Moment hierarchy for a compass-type model on the stacked triangular lattice, K = (−1, −1)

Spins 1/2 with Pauli matrices σ = (X, Y, Z) sit on the infinite stacked triangular lattice (identical layers directly above each other). Its 3D cell has two sites (A1, A2), and A1(1,0,0) is A1 shifted by (1,0,0) cells. Each cell's eight bonds form two symmetry classes:
class 1, K₁ = −1: x-bonds A1–A1(1,0,0), A1–A1(0,1,0), A1–A1(1,−1,0); y-bonds A2–A2(1,0,0), A2–A2(0,1,0), A2–A2(1,−1,0) (in a layer, making sheets)
class 2, K₂ = −1: x-bond A1–A2(0,0,1); y-bond A1–A2 (between layers, making chains)
H = Σ K σᵞᵢσᵞⱼ counts each bond once. Here γ is the bond's own axis. Bound the ground-state energy per site, e.

Bounds and proved ranges are rounded outwards (lower ends down, upper ends up), and a tiny safety margin can shift even round values. Gaps and percentages come from the printed numbers.

Let k₁, k₂ be the means of ⟨σᵞσᵞ⟩ over each class. Then e = −3k₁ − k₂. A symmetry that permutes the bonds' axes permutes X, Y and Z with them, by a rotation that includes time reversal if the permutation is odd. Squares give a first bound. Products are symmetrized, so that anticommuting strings cancel, and a string outside H is bounded by ±1.
Call A1 site 0 and A1(1,0,0), A1(−1,0,0), A1(0,1,0), A1(0,−1,0), A1(1,−1,0), A1(−1,1,0), A2(0,0,1), A2 sites 1 to 8, with T₁ = X₀X₁+X₀X₂+X₀X₃+X₀X₄+X₀X₅+X₀X₆ and T₂ = X₀X₇+Y₀Y₈. For V = −6.9 + T₁ + 0.9 T₂,
  0 ≤ V² = 47.61 − 13.8 T₁ − 12.42 T₂ + T₁² + 1.8 T₁T₂ + 0.81 T₂².
On average T₁ = 6k₁, T₂ = 2k₂, T₁² ≤ 24 + 12k₁, T₁T₂ ≤ 6 and T₂² = 2, so −70.8 k₁ − 24.84 k₂ ≥ −84.03.
Multiplying by 0.04026 gives e ≥ −3.38305 + R, with the remainder R = −0.1496 k₁ + 0.00006 k₂ (rounded away from zero). Since k₁ ≤ 1 and k₂ ≥ −1, R ≥ −0.14966. So e ≥ −3.5328.

Any state bounds e from above. These repeat a unit along the given cell vectors, perhaps with commuting or disjoint gates on top, so that interval arithmetic can evaluate them on the infinite lattice.
optimized unit | repeated by | e ≤
two unentangled spins | (1,0,0) (0,1,0) (0,0,1) | −3.0811
two spins with 8 commuting gates exp(−iθSᶻSᶻ), one a bond, in local axes | (1,0,0) (0,1,0) (0,0,1) | −3.0822
one 16-site cluster | (3,−1,0) (1,0,1) (1,−3,0) | −3.0817
one 16-site cluster joined by two 4-site, two 3-site and one 2-site gate | (3,−2,0) (1,2,0) (0,0,1) | −3.0820

The matrix ⟨P†Q⟩ over any list of operators is positive semidefinite in every state. A ground state averaged over symmetries keeps its energy, so entries can be equated under translations and 24 point operations, and many vanish or coincide by spin symmetries and time reversal. Optimizing over the remaining entries, or moments, is a semidefinite program, whose dual certificate is verified in interval arithmetic. The list is centred on A1, with 1 included, and reach is the sum of an operator's sites' distances from the centre, in bonds. For example, with A1, A1(1,0,0), A2(0,0,1), A2 as sites 0 to 3, the matrix's real part includes
P \ Q | X₀ | X₁ | X₂ | iZ₀Y₃
X₀ | 1 | k₁ | k₂ | k₂
X₁ | k₁ | 1 | ⟨X₁X₂⟩ | 0
X₂ | k₂ | ⟨X₁X₂⟩ | 1 | 0
iZ₀Y₃ | k₂ | 0 | 0 | 1

rung | operators added (how many) | moments | e ≥ | relative gap to −3.0822 | uncertified k₁, k₂ | seconds
1 | X, Y, Z to reach 1 (27); H's own bond strings to reach 1 (8) | 11 | −3.1242 | 1.4% | 0.96, 0.25 | <0.1
2 | X, Y, Z to reach 2 (105); H's own bond strings to reach 2 (14) | 36 | −3.1242 | 1.4% | 0.96, 0.25 | <0.1
3 | other Pauli strings on bonds to reach 2 (112) | 100 | −3.0935 | 0.37% | 0.97, 0.19 | 0.1
4 | products of spins two steps apart to reach 2 (432) | 620 | −3.0843 | 0.068% | 0.97, 0.17 | 0.7
5 | three-spin products to reach 2 (756) | 620 | −3.0834 | 0.039% | 0.97, 0.17 | 0.9
6 | X, Y, Z to reach 4 (567); H's own bond strings to reach 5 (198); other Pauli strings on bonds to reach 3 (464) | 4585 | −3.0825 | 0.0097% | 0.97, 0.16 | 47
Three-spin products live on connected triples.

Starting from rung 5's −3.0834, each group of operators is either dropped or extended by one shell, and the extensions' gains were used to choose rung 6:
operators | e ≥ if dropped | next reach (how many) | moments | e ≥ if extended
X, Y, Z | −3.0834 | 3 (273) | 1626 | −3.0834
H's own bond strings | −3.0834 | 3 (58) | 877 | −3.0829
other Pauli strings on bonds | −3.0836 | 3 (464) | 1527 | −3.0827
products of spins two steps apart | −3.0837 | 3 (864) | 1706 | −3.0829
three-spin products | −3.0843 | not run | – | –
Dropping three-spin products costs most, 0.0009 or 75% of that rung's gap. Of the extensions that were run, that of other Pauli strings on bonds gains most, 0.0007 or 58% of that rung's gap. Adding other Pauli strings on bonds gained 0.0307 at first, but only 0.0002 of that is lost by dropping them now.

Rung 6 raises the −3.5328 worked out above to −3.0825, with a separate certificate that isn't printed. So −3.0825 ≤ e ≤ −3.0822. Diagonalizing 16 sites with periods (3,−1,0) (1,0,1) (1,−3,0) gives an uncertified −3.0823. Minimizing and maximizing a mean under rung 5 and e ≤ −3.0822 bounds it too.
symmetry-averaged mean | rung 6, uncertified | best trial state | proved range
k₁ | 0.973 | 0.973 | 0.965 to 0.979
k₂ | 0.163 | 0.163 | 0.147 to 0.186

At other values of K₂, rung 5 and a state with commuting gates, its repeating unit and angles chosen afresh for each row, give these bounds, beside the rung's uncertified means:
K₂ | e ≥ | e ≤ | relative gap | k₁ | k₂
−1.75 | −3.2549 | −3.2455 | 0.29% | 0.92 | 0.29
−1.5 | −3.1874 | −3.1822 | 0.16% | 0.94 | 0.25
−1.25 | −3.1302 | −3.1276 | 0.083% | 0.96 | 0.21
−0.75 | −3.0469 | −3.0465 | 0.013% | 0.98 | 0.12
−0.5 | −3.0209 | −3.0207 | 0.0066% | 0.99 | 0.08
0 | −3.0001 | −2.9999 | 0.0067% | 1.00 | 0.00